The transverse-field Ising model on a singly bridged pair of triangles, at Γ = 3

With Pauli matrices on 6 sites, H = C − Γ Σ Xᵢ and C = Σ J ZᵢZⱼ over 7 bonds:
J = 2 on 3–4
J = 1 on 1–2, 1–3
J = −1 on 2–3, 4–5, 4–6, 5–6
Bound the lowest energy E₀.

Bounds are rounded outwards (lower ones down, upper ones up), and the values g(b) are rounded down before they are summed. Errors come from the printed bounds.

C is least, −8, in 2 configurations, such as {2,3} down. So −8 − 6×3 = −26 ≤ E₀ ≤ −18, the energy with every X = 1. Give each site half of its bonds' energy, of size at most ½Σ|J|. Xᵢ anticommutes with that, so E₀ ≥ −4×√(3² + 1²) − 2×√(3² + 2²) ≥ −19.861.

No off-diagonal element is positive, so E₀ ≥ min Hψ/ψ over configurations, for any ψ > 0 (Barta). Take ψ = r^(C/2) with r = 0.847. If flipping site i raises C by 2bᵢ, then Hψ/ψ = Σ g(bᵢ) with g(b) = −b/2 − 3×0.847ᵇ, which is at least −3.545 at b = 4, −3.153 at 2, −3 at 0, −3.182 at −2, −3.829 at −4. The worst configuration at each value of C:
C | configurations | down spins of the worst | Hψ/ψ
−8 | 2 | {2,3} | 2g(4) + 4g(2) ≥ −19.702
−4 | 14 | {3} | g(4) + 3g(2) + g(0) + g(−2) ≥ −19.186
0 | 30 | {2} | 2g(2) + 3g(0) + g(−4) ≥ −19.135
4 | 18 | {1,3,4} | 4g(0) + 2g(−4) ≥ −19.658
So Barta's bound is E₀ ≥ −19.702.

The eigenvector certifies −18.93277 ≤ E₀ ≤ −18.93276. It has mean X ≈ 0.94, and weight ≈ 0.12 on the 2 minima of C. Optimized Barta and Rayleigh bounds, with sizes counted after symmetry, and errors from that upper end relative to the 0.93276 that it gains below −18:
  log ψ ∝ C (1 parameter): −19.682 (80%) and −18.918 (1.6%)
  a weight per bond (6 parameters): −19.297 (39%) and −18.919 (1.5%)
  + ZᵢZⱼ at distance 2 (9 parameters): −19.048 (12%) and −18.93210 (0.071%)
  + all ZᵢZⱼ (11 parameters): −18.993 (6.5%) and −18.93261 (0.016%)
  + any function of each bᵢ (13 parameters): −18.953 (2.2%) and −18.93273 (<0.01%)
Minimizing ⟨H⟩ subject only to ⟨O†O⟩ ≥ 0 needs no enumeration. It gives −18.969 (3.9%; 38 moments) with O spanned by 1 and single Paulis, −18.969 (3.9%; 66 moments) with bond ZZ too and −18.93277 (<0.01%; 272 moments, 0.1 s) with all bond strings.

The two simple lower bounds at other fields, each retuned:
Γ | anticommutation ≥ | r | Barta ≥ | E₀ ≤
0.25 | −8.16 | 0.46 | −8.24 | −8.07
1 | −10.13 | 0.666 | −10.17 | −9.31
10 | −60.60 | 0.9507 | −60.50 | −60.25